The mass polarization in the lowest ¹P° level of Fe²²⁺, from bounds on energies

Fe²²⁺ has four electrons around a clamped point nucleus of charge Z = 26. In the continuum, H = Σᵢ(pᵢ²/2 − 26/rᵢ) + Σᵢ<ⱼ 1/rᵢⱼ hartree. The sector ¹P° has spin 0, L = 1 and odd parity, with multiplets at E₁ ≤ E₂ ≤ …. Enclose the mean of A = Σᵢ<ⱼ pᵢ·pⱼ in the exact state at E₁.

Bounds, including those on the percentage change in the shift, are rounded outwards (lower ones down, upper ones up). Widths and that change come from the printed bounds.

Let E(s) be the lowest ¹P° level of H + sA. Using the exact state as a trial function for it gives E(s) ≤ E₁ + s⟨A⟩. So an upper bound on E₁ and a lower bound on E(s) confine ⟨A⟩, from below if s > 0 and from above if s < 0. With 320 Gaussians exp(−Σ aᵢⱼ rᵢ·rⱼ) times one component of a vector u, with u linear in the rᵢ, projected on ¹P°, E₁ ≤ −802.38124. That state has ⟨A⟩ = −39.79, which isn't a bound. A separate calculation gives E₁ ≥ −802.385 and E₂ ≥ −764.842.

With T the kinetic energy, (Σpᵢ)² ≥ 0 gives A ≥ −T, and Σ(pᵢ − pⱼ)² ≥ 0 gives A ≤ 3T. The virial theorem has ⟨T⟩ = −E₁, so for free −802.385 ≤ ⟨A⟩ ≤ 2407.155.

Temple's inequality for H + sA needs a lower bound ρ on its second level. The kinetic energy T + sA is at least (1 − s)T for s > 0, and (1 − 3|s|)T for s < 0. By dilation, −764.842 divided by the same factor will do. It sinks to −802.38124 at s = 0.047 and s = −0.016, which limits the steps. We reoptimize the Gaussians for each s, and use the form of the inequality that weights the residual by inverse kinetic energy, in ball arithmetic. The sixth column is the width of E(s)'s enclosure divided by the size of s.
s | ρ | E(s) ≤ | E(s) ≥ | ⟨A⟩ | width per step | seconds
−0.005 | −776.490 | −802.19062 | −802.20061 | ≤ −36.12 | 2.0 | 180
−0.002 | −769.459 | −802.30299 | −802.31080 | ≤ −35.22 | 3.9 | 180
−0.0005 | −765.991 | −802.36143 | −802.36847 | ≤ −25.5 | 14 | 180
0.0005 | −765.225 | −802.40122 | −802.40816 | ≥ −53.9 | 14 | 180
0.002 | −766.375 | −802.46216 | −802.46943 | ≥ −44.10 | 3.6 | 180
0.005 | −768.686 | −802.58853 | −802.59650 | ≥ −43.06 | 1.6 | 180

The best steps are 0.005 and −0.005, so −43.06 ≤ ⟨A⟩ ≤ −36.12, a width of 0.86% of the kinetic energy. At s = 0 the same inequality gives E₁ ≥ −802.38833, a width of only 0.0071. The upper bounds at s = 0 and ±0.005 bend as −330s², so a step costs about 330|s| + 0.0071/|s|. That is least at |s| = 0.0046, where the two sides add up to 6.1, against the actual 6.9.

To first order a nucleus of mass M shifts the level by ⟨(Σpᵢ)²⟩/2M = (−E₁ + ⟨A⟩)/M. With −802.385 ≤ E₁ ≤ −802.38124, the numerator lies in [759.3, 766.3]. In this level, 1s²2s2p at large Z, the momenta are proved to be opposed on average, which takes 4.50 to 5.37% from the shift that reduced masses alone would give.